Periodic minorants for the fluxonium potential 0.125φ² + 16 cos φ − 8 cos 2φ

A Josephson junction shunted by an inductor, at half a flux quantum, has H = 4n² + V in units of its charging energy, with V = 0.125φ² + 16 cos φ − 8 cos 2φ. Here n = −i d/dφ, and φ runs over the whole line. Bound the two lowest levels, E₀ and E₁.

Bounds, including those on π² and E₁ − E₀, are rounded outwards (lower ones down, upper ones up). Gaps come from the printed numbers, and keep two significant digits.

Replacing the cosines by −24 leaves an oscillator of frequency √2, so E₀ ≥ −23.30 and E₁ ≥ −21.88. To do better, take a whole number M, put z = cos(φ/M), and keep the first J of the positive terms in φ² = M²[2(1 − z) + (1/3)(1 − z)² + (4/45)(1 − z)³ + …], for |φ| ≤ πM. Neumann cuts at ±πM only lower the levels, so in each parity the lesser of the inner level and the least V outside is a lower bound. With M = 5, V > 6.625 outside, as π² > 9.8, and J = 1 gives V ≥ −4096z¹⁰ + 10240z⁸ − 8960z⁶ + 256z⁵ + 3200z⁴ − 320z³ − 400z² + 73.75z + 14.25 inside. The inner problem's lowest even and odd states ψ have the sign of a factor G, so μₜ = ∫zᵗGψ dφ are moments of a positive measure (Handy and Bessis). Write (H − E)Gh(z) = GR, with primes for d/dz. Then ∫GRψ dφ = 0 is their recursion.
For E₀, with G = 1 and μ₀ = 1:
  R = (0.16z² − 0.16)h″ + 0.16zh′ + (−4096z¹⁰ + 10240z⁸ − 8960z⁶ + 256z⁵ + 3200z⁴ − 320z³ − 400z² + 73.75z + 14.25 − E)h
  −4096μₜ₊₁₀ + 10240μₜ₊₈ − 8960μₜ₊₆ + 256μₜ₊₅ + 3200μₜ₊₄ − 320μₜ₊₃ − 400μₜ₊₂ + 73.75μₜ₊₁ + [0.01(16t² + 1425) − E]μₜ − 0.16t(t − 1)μₜ₋₂ = 0
  μ₁₀ = (57 − 4E + 295μ₁ − 1600μ₂ − 1280μ₃ + 12800μ₄ + 1024μ₅ − 35840μ₆ + 40960μ₈)/16384
  μ₁₁ = (1441μ₁ − 100Eμ₁ + 7375μ₂ − 40000μ₃ − 32000μ₄ + 320000μ₅ + 25600μ₆ − 896000μ₇ + 1024000μ₉)/409600
At E = −20,
  h = z⁶ − 30z³ + 61z² − 41.3z + 9.326
  h′ = 6z⁵ − 90z² + 122z − 41.3
  h″ = 30z⁴ − 180z + 122
  R = −4096z¹⁶ + 10240z¹⁴ + 122880z¹³ − 258816z¹² − 137779.2z¹¹ + 589640.704z¹⁰ − 154432z⁹ − 459141.76z⁸ + 289737.75z⁷ + 110706.25z⁶ − 137292.544z⁵ + 16441.9z⁴ + 16963.73z³ − 4647.985z² − 704.5405z + 299.8955
R is positive for −1 < z < 1, with minimum 0.013 at z ≈ 0.810. As h > 0 too, the local energy E + R/h exceeds E, and E₀ > −20 (Barta).
For E₁, with G = sin(φ/10) and μ₀ = 1:
  R = (0.16z² − 0.16)h″ + (0.32z + 0.16)h′ + (−4096z¹⁰ + 10240z⁸ − 8960z⁶ + 256z⁵ + 3200z⁴ − 320z³ − 400z² + 73.75z + 14.29 − E)h
  −4096μₜ₊₁₀ + 10240μₜ₊₈ − 8960μₜ₊₆ + 256μₜ₊₅ + 3200μₜ₊₄ − 320μₜ₊₃ − 400μₜ₊₂ + 73.75μₜ₊₁ + [0.01(16t² + 16t + 1429) − E]μₜ + 0.16tμₜ₋₁ − 0.16t(t − 1)μₜ₋₂ = 0
  μ₁₀ = (1429 − 100E + 7375μ₁ − 40000μ₂ − 32000μ₃ + 320000μ₄ + 25600μ₅ − 896000μ₆ + 1024000μ₈)/409600
  μ₁₁ = (16 + 1461μ₁ − 100Eμ₁ + 7375μ₂ − 40000μ₃ − 32000μ₄ + 320000μ₅ + 25600μ₆ − 896000μ₇ + 1024000μ₉)/409600
At E = −20,
  h = −z⁶ − 100z³ + 230z² − 170z + 41.4
  h′ = −6z⁵ − 300z² + 460z − 170
  h″ = −30z⁴ − 600z + 460
  R = 4096z¹⁶ − 10240z¹⁴ + 409600z¹³ − 933120z¹² − 327936z¹¹ + 2182425.6z¹⁰ − 844480z⁹ − 1662064z⁸ + 1262006.25z⁷ + 353494.99z⁶ − 567002.56z⁵ + 87509.8z⁴ + 68093.5z³ − 21038z² − 2660.85z + 1318.806
R is positive for −1 < z < 1, with minimum 0.42 at z ≈ 0.811. Also h > 0, so E₁ > −20.

The table has the best bounds found for other M and J too, each with an exactly checked h. Diagonalization guides the choice of M, E and the highest moment, and the times leave out the lower orders run first. The gap is from E₀'s lower bound to its best upper bound, which is given below, relative to E₁ − E₀ ≈ 1.55×10⁻⁴.

M | J | highest moment in either parity | E₀ ≥ | E₁ ≥ | gap | seconds
5 | 1 | 48 | −13.790 | −13.790 | 290 | 4
5 | 2 | 56 | −13.7478 | −13.7477 | 18 | 9
6 | 1 | 56 | −13.777 | −13.777 | 210 | 8
6 | 3 | 80 | −13.745085 | −13.744930 | 0.49 | 32
7 | 4 | 80 | −13.7450121 | −13.7448567 | 0.015 | 33
8 | 8 | 80 | −13.745024 | −13.7448621 | 0.092 | 42

For M = 6 and J = 3 the potential is −16384z¹² + 49152z¹⁰ − 55296z⁸ + 29184z⁶ − 7488z⁴ − 0.4z³ + 866.7z² − 13.2z − 13.1. Moments up to z¹², z¹⁶, z²⁰, z²⁴, z³², z⁴⁰, z⁴⁸, z⁵⁶, z⁶⁴ and z⁸⁰ give E₀ ≥ −22.9, −18.9, −16.1, −14.8, −13.98, −13.767, −13.7467, −13.74528, −13.745094 and −13.745085.

From above, a Gaussian of variance v, and φ times it, have the energies
  1/v + 0.125v + 16 exp(−0.5v) − 8 exp(−2v)
  3/v + 0.375v + 16(1 − v) exp(−0.5v) − 8(1 − 4v) exp(−2v)

oscillator states of each parity | v | E₀ ≤ | E₁ ≤
1 | 6 | 1.72 | −1.23
4 | 0.6 | −13.06 | −13.61
12 | 0.6 | −13.744971 | −13.744779
45 | 1 | −13.7450098 | −13.7448545

So the best bounds put the transition energy E₁ − E₀ in [0.0001531, 0.0001576].